A donor in an oblate valley

The masses along x, y and z are 1, 1 and 0.5. In effective atomic units H = ½p_x² + ½p_y² + p_z² − 1/r. Enclose E, the lowest level with L_z = m = 1 and even parity under z → −z, in the 3D continuum.

Bounds are rounded outwards (lower ones down, upper ones up). Gaps and percentages come from the printed numbers.

Lowering every inverse mass to 1 leaves a Coulomb level with n = 2, so E ≥ −1/(2·1·2²) ≥ −0.1250. From above, the trial function r e^(−λr) with nℓ = 2p has ⟨H⟩ = 0.6λ² − 0.5λ, and λ = 0.42 gives E ≤ −0.1041.

To prove E ≥ ε, show that H − ε has no negative eigenvalue. For a share t of the kinetic energy, write H − ε = [t(p² + λ²)/2 − 1/r] + W. The bracket is diagonal in the Sturmians, which are Coulomb functions with the common exponent λ and ⟨1/r⟩ = 1. Its entries are tλn − 1, with n = radial nodes + ℓ + 1, so only the first few are negative. W is a sum of squares ‖Xψ‖². Projecting each Xψ on a few Sturmians can only lower it, and leaves a finite matrix (Bazley–Fox).

Take t = 1, λ = 0.47 and ε = −0.1105, so that W = 0.5p_z² + 0.00005. Drop the last term, which is positive. Let c₁ to c₁₂ be ψ's coefficients on (nℓ) = 2p, 3p, 4p, 4f, 5p, 5f, 6p, 6f, 6h, 7p, 7f, 7h. The bracket is nonnegative on all others, and on these it gives
  −0.06c₁² + 0.41c₂² + 0.88c₃² + 0.88c₄² + 1.35c₅² + 1.35c₆² + 1.82c₇² + 1.82c₈² + 1.82c₉² + 2.29c₁₀² + 2.29c₁₁² + 2.29c₁₂².
Projected on n ≤ 6, the term in p_z² adds
  0.09325(c₁ + (12/25)c₂ − (2√10/125)c₃ − 1.487c₄ − (√5/25)c₅ − (3√30/25)c₆ − (3√35/125)c₇ − 0.3718c₈ − (√14/50)c₁₀ − (3√2/25)c₁₁)²
  + 0.1128(c₂ + (7√10/40)c₃ + (√15/30)c₄ − (√5/12)c₅ − (√30/4)c₆ − (√35/20)c₇ − (√15/5)c₈ − (√14/24)c₁₀ − (√2/4)c₁₁)²
  + 0.1234(c₃ + (2√6/21)c₄ + (√2/3)c₅ + (2√3/21)c₆ − (√14/7)c₇ − (4√6/7)c₈ − (√35/21)c₁₀ − (2√5/7)c₁₁)²
  + 0.2197(c₄ + (5√2/24)c₆ − (1/6)c₈ − (√14/3)c₉ − (√30/72)c₁₁ − (√42/18)c₁₂)²
  + 0.1097(c₅ + (√6/7)c₆ − (√70/14)c₁₀ − (3√10/7)c₁₁)²
  + 0.2098(c₆ − (√15/15)c₁₁ − (4√21/15)c₁₂)².
The sum has the diagonal 0.0333, 0.544, 1.04, 1.31, 1.49, 1.85, 1.87, 2.15, 2.16, 2.34, 2.57, 2.63. Eliminating c₁₂ down to c₁ gives the pivots 2.63, 2.57, 2.34, 2.16, 2.14, 1.86, 1.81, 1.47, 1.27, 1.01, 0.517, 0.014. With no negative pivots, E ≥ −0.1105.

Now every square is projected on n ≤ N + 1 and ℓ ≤ max ℓ + 1. The upper bound is Rayleigh–Ritz's on n ≤ N, with its own λ, and both are checked in interval arithmetic.
N | max ℓ | functions | λ | t | lower | upper | gap/binding | seconds, given λ
2 | 1 | 1 | 0.5 | 0.88 | −0.1104 | −0.1040 | 0.060 | 0.05
3 | 2 | 2 | 0.45 | 0.99997 | −0.1086 | −0.1041 | 0.042 | 0.08
4 | 3 | 4 | 0.65 | 0.5 | −0.10760 | −0.10710 | 0.0047 | 0.08
6 | 5 | 9 | 0.8 | 0.33 | −0.107331 | −0.107261 | 6.5e-4 | 0.05
8 | 7 | 16 | 0.8 | 0.33 | −0.1072892 | −0.1072766 | 1.2e-4 | 0.04
11 | 10 | 30 | 1 | 0.21 | −0.1072819 | −0.10727902 | 2.7e-5 | 0.05
15 | 11 | 54 | 1 | 0.21 | −0.10727961 | −0.107279292 | 3.0e-6 | 0.09
21 | 13 | 98 | 1.2 | 0.14 | −0.107279348 | −0.107279318 | 2.8e-7 | 0.1
The binding energy obeys 0.107279318 ≤ −E ≤ 0.107279348, and relative gaps use its lower end. The earlier lower bounds fall short of the best upper one by 17% (heaviest mass) and 3.0% (the worked projection).

At N = 11 and ε = −0.1072819, W = 0.395(p_x² + p_y²) + 0.895p_z² + 0.0022819. Without the term in p_x² + p_y², the bound is −0.33; without p_z², the bound is −0.161.

Keeping only the lowest angular momenta, at N = 11 and the same λ, with t searched afresh:
max ℓ | its weight in ψ at N = 21 (uncertified) | lower | upper
1 | 0.9816 | −0.1111 | −0.1041
3 | 0.0180 | −0.107361 | −0.107185
5 | 3.5e-4 | −0.1072837 | −0.1072766
7 | 6.9e-6 | −0.1072820 | −0.10727897

The best Ritz function's moments (uncertified), with the first trial's in brackets, are ⟨1/r⟩ ≈ 0.215 (0.210), ⟨x² + y²⟩ ≈ 29.3 (34.0), ⟨z²⟩ ≈ 11.8 (8.50), ⟨p_x² + p_y²⟩ ≈ 0.163 (0.141) and ⟨p_z²⟩ ≈ 0.0259 (0.0353).

Other levels, bounded the same way:
sector | level | lower | upper | level − E ≥ | ≤
m = 0, even in z | 1 | −0.39091 | −0.39087 | −0.28364 | −0.28359
m = 0, odd in z | 1 | −0.08082 | −0.08080 | 0.02645 | 0.02648
m = 1, odd in z | 1 | −0.04033 | −0.04032 | 0.06694 | 0.06696

The sector's lowest level of H + gp_z² is concave in g, and its slope is the mean ⟨p_z²⟩. So the chords between lower bounds at ±g and E ≤ −0.107279318 enclose that mean.
g | lower at g | lower at −g | mean ≥ | ≤
0.3 | −0.100465518 | −0.116480013 | 0.0227 | 0.0307
0.03 | −0.106512468 | −0.108069142 | 0.02556 | 0.02633
0.003 | −0.107201650 | −0.107357275 | 0.025889 | 0.025986